Completing the square for H₇⁶⁺ as a capped trigonal prism

Nuclei 1–3 (charge 1) are at height z = 0.5, 0.6 from the z axis, at azimuths 0°, 120° and 240°; nuclei 4–6 (charge 1) are at height z = −0.5, 0.6 from the z axis, at azimuths 0°, 120° and 240°; nucleus 7 (charge 1) is at (0,0,1.7). They are held fixed. An electron in ℝ³, at distances r₁, …, r₇ from them, has H = −½Δ − 1/r₁ − … − 1/r₇ in atomic units. We bound its ground energy E from below by an inequality that holds point by point.

Bounds are rounded outwards (lower ones down, upper ones up), and the proved floor on W also leaves a small margin. Gaps, and the percentages of them closed, come from the printed numbers.

For any real vector field F, ‖∇ψ + Fψ‖² ≥ 0 shows that E is at least the infimum of W = V + ½div F − ½|F|², V being H's potential. With unit vectors uᵢ pointing away from the nuclei, div uᵢ = 2/rᵢ. So F = u₁ + u₂ + u₃ + u₄ + u₅ + u₆ + u₇ cancels V exactly, but reaches |F| = 7 far away and proves only E ≥ −24.5.

The point group C₃v makes the sites within {1–3} and {4–6} equivalent. The distances are
site | to 1 | to 2 | to 3 | to 4 | to 5 | to 6 | to 7
1 | 0 | 1.04 | 1.04 | 1 | 1.44 | 1.44 | 1.34
4 | 1 | 1.44 | 1.44 | 0 | 1.04 | 1.04 | 2.28
7 | 1.34 | 1.34 | 1.34 | 2.28 | 2.28 | 2.28 | 0

Keep those cusps but let F = Σ fᵢuᵢ weaken with tᵢ = rᵢ/(rᵢ + 1). Then V + ½div F = Σ [(fᵢ − Zᵢ)/rᵢ + ½uᵢ·∇fᵢ], Zᵢ being the charges. Tuning the coefficients, and then searching among round ones nearby, gives
f₁ = 1 − 2.4t₁ − 1.1t₁² + 1.6t₁(t₂+t₃) + t₁t₄ + 0.4t₁(t₅+t₆) + 0.9t₁t₇,
f₄ = 1 − 1.3t₄ − 2.6t₄² + 0.7t₄t₁ − 0.3t₄(t₂+t₃) + 0.6t₄(t₅+t₆) + 0.5t₄t₇,
f₇ = 1 − 1.6t₇ − 2.1t₇² − t₇(t₁+t₂+t₃) + 0.7t₇(t₄+t₅+t₆),
and the others by symmetry. Far away every t is 1, so Σ fᵢ = 3×3.4 + 3×(−1.1) + (−3.6) = 3.3 and W = −5.445. At some nearer points, in floating point, with W from the two rounded columns before it:
point | all tᵢ | all fᵢ | V + ½div F | ½F² | W
centroid | 0.39 0.39 0.39 0.49 0.49 0.49 0.59 | 0.94 0.94 0.94 0.20 0.20 0.20 −0.78 | −6.104 | 0.008 | −6.112
midway 1–4 | 0.33 0.54 0.54 0.33 0.54 0.54 0.64 | 1.10 0.93 0.93 0.57 0.07 0.07 −1.17 | −5.099 | 0.695 | −5.794
midway 1–2 | 0.34 0.34 0.47 0.53 0.53 0.57 0.55 | 1.00 1.00 0.84 0.08 0.08 −0.01 −0.53 | −5.545 | 0.462 | −6.007
midway 4–5 | 0.53 0.53 0.57 0.34 0.34 0.47 0.69 | 1.04 1.04 1.02 0.55 0.55 0.20 −1.67 | −5.215 | 0.661 | −5.876
midway 1–7 | 0.40 0.50 0.50 0.62 0.64 0.64 0.40 | 1.10 1.00 1.00 −0.21 −0.24 −0.24 −0.01 | −4.618 | 1.391 | −6.009
At a nucleus W stays finite, but can depend on the direction of approach: −5.42 ± 0.54 at 1, −5.40 ± 0.39 at 4 and −6.06 ± 0.01 at 7. The lowest value that a search finds is −6.170, at the distances 1.4, 0.71, 0.71, 1.7, 1.2, 1.2, 1.5 from the nuclei. Points prove nothing between them, so interval arithmetic covers space, up to symmetry, with about 90000 boxes, and proves W ≥ −6.18 in all of them and beyond. Hence E ≥ −6.18.

W is concave in the coefficients, so tuning them is a convex problem. The proved floors below come from unrounded coefficients, tuned with a penalty on their size and a margin far away to spare boxes; the last column is the optimum without those, on sample points and uncertified. If ten million boxes give no proof, the penalty is raised, and the table counts only the last try. Gaps are measured from the top of −5.9642 ≤ E ≤ −5.9620, which 14 Sturmian shells give in 2.9 s.
terms in fᵢ | coefficients | E ≥ | gap/(−E) | boxes | time | optimum
tᵢ | 3 | −8.45 | 42% | 2000 | 0.4 s | −8.42
up to tᵢ² | 6 | −7.62 | 28% | 20000 | 0.3 s | −7.57
up to tᵢ⁴ | 12 | −6.6 | 11% | 50000 | 0.6 s | −6.55
up to tᵢ², tᵢtⱼ | 16 | −6.12 | 2.7% | 200000 | 2.3 s | −6.10
up to tᵢ³, tᵢtⱼ | 19 | −6.048 | 1.4% | 1000000 | 7.2 s | −6.045
up to tᵢ⁴, tᵢtⱼ, tᵢ²tⱼ, tᵢtⱼ² | 42 | −5.99 | 0.47% | 4000000 | 27 s | −5.985

From the optimum −7.57, two more powers of tᵢ close 63% of the gap, and the products tᵢtⱼ instead close 91%. Leaving out one product and its symmetric partners lowers the optimum −6.10 to −6.13 for t₄t₅ (1.04 apart), but widens the fourth row's optimal gap by under a fifth for t₁t₂ (1.04 apart), t₁t₄ (1 apart), t₁t₅ (1.44 apart), t₁t₇ (1.34 apart) or t₄t₇ (2.28 apart).